Testing the textbook uncertainty estimate for a Mie (4, 3) potential in four dimensions

(a) A particle in four dimensions has H = −∇² + V with V = 64/r⁴ − 256/(3r³) (ħ²/2m = 1). E₀ is its lowest energy with angular momentum ℓ = 1. The kinetic energy here is at least 9/⟨r²⟩. Let C be the minimum over s > 0 of F = 9/s² + V(s). Prove or refute the claim E₀ ≥ C.
(b) As in (a), with V = 225/r⁴ − 300/r³.

Bounds, including those on C, are rounded outwards (lower ones down, upper ones up). Gaps and percentages come from the rounded numbers as printed.

(a) Writing ψ = rYf(r), with Y a spherical harmonic, makes f a radial function in 6 dimensions, with ∇²f = f″ + 5f′/r and weight r⁵.

Jensen's inequality would settle it if V were convex in r², but −256/(3r³) is concave in it. Here F = 9/s² − 256/(3s³) + 64/s⁴, and
  s⁴(F + 13) = 13s⁴ + 9s² − 256s/3 + 64 = 13(s² − 7/6)² + (118/3)(s − 64/59)² + 49/2124 ≥ 0
while F(11/10) = 900/121 − 256000/3993 + 640000/14641 < −12.96. So C is at most that, and at least −13.

For real W(r), integrating ‖f′ + Wf‖² by parts gives H = A†A + U, with A = d/dr + W and U = V + div W − W², where div W = W′ + 5W/r (it is enough to treat f that vanish near r = 0). As A†A ≥ 0, E₀ ≥ inf U, and a number lies under U if the difference can be written with no negative term. With W = b/r + a/r², U = (4b − b²)/r² + (−2ab + 3a − 256/3)/r³ + (64 − a²)/r⁴, and inf U is largest near a = −8.00 and b = 8.96. For W = 9/r − 8/r²,
  div W = 36/r² − 24/r³ and W² = 81/r² − 144/r³ + 64/r⁴
  U = 104/(3r³) − 45/r²
  r³(U + 45/4) = 45r³/4 − 45r + 104/3 = (r − 7/6)²(45r/4 + 615/32) + (225/32)(r − 11/10)² ≥ 0
so E₀ ≥ −45/4 = −11.25. That exceeds C, so the claim is true here.

Upper bound. The mean energy of any trial state is at least E₀. Take f = φ = r^(17/2) e^(−9r), so that f′/φ = 17/(2r) − 9. Averaging over the normalized φ², ⟨rⁿ⁺¹⟩/⟨rⁿ⟩ = (n + 23)/18, so ⟨1/r⁴⟩ = 4374/7315, ⟨1/r³⟩ = 243/385, ⟨1/r²⟩ = 54/77 and ⟨1/r⟩ = 9/11. Then
  kinetic = ⟨81 − 153/r + 289/(4r²)⟩ = 81 − 1377/11 + 7803/154 = 999/154
  potential = ⟨−256/(3r³) + 64/r⁴⟩ = −20736/385 + 279936/7315 = −10368/665
and E₀ ≤ 999/154 − 10368/665 < −9.10.

So −11.25 ≤ E₀ ≤ −9.10, a gap of 23% of the binding energy. Numerically (uncertified) E₀ ≈ −9.344. On the same scale the lower bound misses it by 20%, and the upper by 2.6%. C ≈ −12.983 lies below the numerical E₀ by 39% of that scale.

(b) Jensen's inequality would settle it if V were convex in r², but −300/r³ is concave in it. Here F = 9/s² − 300/s³ + 225/s⁴, and
  s⁴(F + 265/4) = 265s⁴/4 + 9s² − 300s + 225 = (265/4)(s² − 21/20)² + (1185/8)(s − 80/79)² + 1533/25280 ≥ 0
while F(1) = 9 − 300 + 225 = −66. So C is at most that, and at least −265/4 = −66.25.

With W = b/r + a/r², U = (4b − b²)/r² + (−2ab + 3a − 300)/r³ + (225 − a²)/r⁴, and inf U is largest near a = −15.0 and b = 16.1. For W = 16/r − 15/r²,
  div W = 64/r² − 45/r³ and W² = 256/r² − 480/r³ + 225/r⁴
  U = 135/r³ − 192/r²
  r³(U + 58) = 58r³ − 192r + 135 = (r − 1)²(58r + 35) + 81(r − 10/9)² ≥ 0
so E₀ ≥ −58. That exceeds C, so the claim is true here.

Upper bound. Take f = φ = r^(37/2) e^(−19r), so that f′/φ = 37/(2r) − 19. Averaging over the normalized φ², ⟨rⁿ⁺¹⟩/⟨rⁿ⟩ = (n + 43)/38, so ⟨1/r⁴⟩ = 130321/167895, ⟨1/r³⟩ = 6859/8610, ⟨1/r²⟩ = 722/861 and ⟨1/r⟩ = 19/21. Then
  kinetic = ⟨361 − 703/r + 1369/(4r²)⟩ = 361 − 13357/21 + 494209/1722 = 6859/574
  potential = ⟨−300/r³ + 225/r⁴⟩ = −68590/287 + 651605/3731 = −34295/533
and E₀ ≤ 6859/574 − 34295/533 < −52.39.

So −58.00 ≤ E₀ ≤ −52.39, a gap of 25% of the height above the bottom of the well (22.4). Numerically (uncertified) E₀ ≈ −52.610. On the same scale the lower bound misses it by 24%, and the upper by 0.98%. C ≈ −66.181 lies below the numerical E₀ by 61% of that scale.